Local energies of the spin-½ XY chain

Each site n ∈ ℤ has a spin Sₙ of length ½ (ħ = 1), and

H = Σₙ [−SˣₙSˣₙ₊₁ − 0.75 SʸₙSʸₙ₊₁].

Bound the ground-state energy per site, e, by Barta's inequality with Jastrow functions.

Bounds are rounded outwards (lower ones down, upper ones and ⟨H⟩ up), but a fraction's decimal after ≈ is rounded to the nearest. Gaps come from the printed bounds.

No off-diagonal element in the z basis is positive. The ground state is then nonnegative, so for any ψ > 0, e is an average of the local energy Hψ/ψ per site over configurations, and at least its minimum.

For ψ = 1 the local energy is −0.0625 on the repeated pattern ↑, −0.4375 on ↑↓, −0.3125 on ↑↑↓ and −0.25 on ↑↑↑↓, and a search of all patterns finds nothing lower than −0.4375.

For ψ = Πₙ u^(2 SᶻₙSᶻₙ₊₁), lowering Sᶻₙ and lowering Sᶻₙ₊₁ multiplies ψ by u^(−2Sᶻₙ₋₁ − 2Sᶻₙ₊₂); lowering Sᶻₙ and raising Sᶻₙ₊₁, by u^(−2Sᶻₙ₋₁ + 2Sᶻₙ₊₂) (with the values before the move).

pattern | local energy | at u = 6/7
↑ | −0.0625u⁻² | −0.0851
↑↓ | −0.4375u² | −0.3214
↑↑↓ | −7/24 − (1/48)u² | −0.3070
↑↑↑↓ | −0.25 | −0.2500
↑↑↓↓ | −0.21875u⁻² − 0.03125u² | −0.3207

Each piece of the local energy depends on at most four consecutive spins, so a configuration is a path through overlapping words, and the lowest is a cycle. The table shows a few, including the lowest from a search of them all, the pattern ↑↓, so e ≥ −9/28 ≈ −0.3214.

A matrix-product state of bond dimension 32 gives e ≤ −0.2866. Each row below optimizes one factor for every product of z components of its type and of even degree. The factors printed above were simplified, so a row of the same type can do better. A gap is the distance to −0.2866 as a fraction of |e| ≈ 0.2866.

products | factors | e ≥ | gap | some lowest patterns | ⟨H⟩ in ψ | time
pairs, distance ≤ 1 | 1 | −0.3211 | 12% | ↑↓, ↑↑↓↓ | −0.272 | 0.01 s
pairs, distance ≤ 2 | 2 | −0.316 | 10% | ↑↓, ↑↑↓↓, ↑↑↑↓↓↓ | −0.2829 | 0.01 s
pairs, distance ≤ 3 | 3 | −0.300 | 4.7% | ↑↓, ↑↑↑↓↓↓, ↑↑↓↑↓↓ | −0.2845 | 0.01 s
pairs, distance ≤ 4 | 4 | −0.299 | 4.3% | ↑, ↑↓, ↑↑↓↓ | −0.2850 | 0.01 s
pairs, distance ≤ 5 | 5 | −0.297 | 3.6% | ↑, ↑↓, ↑↑↓↓ | −0.2849 | 0.03 s
pairs, distance ≤ 6 | 6 | −0.2957 | 3.2% | ↑, ↑↓, ↑↑↓↓ | not computed | 0.07 s
degree ≤ 4, distance ≤ 5 | 15 | −0.2928 | 2.2% | ↑, ↑↓, ↑↑↓↓ | −0.28610 | 0.09 s
degree ≤ 4, distance ≤ 6 | 26 | −0.2920 | 1.9% | ↑↓, ↑↑↓↓, ↑↑↑↑↑↑↓ | not computed | 0.4 s

So local energies and that state give −0.2920 ≤ e ≤ −0.2866. The lower bound comes from the optimized factors of the row “degree ≤ 4, distance ≤ 6”, by a separate certificate that is not printed. For comparison, locally translation-invariant density matrices on seven spins give e ≥ −0.2911 (0.4 s), a gap of 0.0045, which is 1.2 times narrower than the 0.0054 of local energies. Altogether, with those density matrices, −0.2911 ≤ e ≤ −0.2866.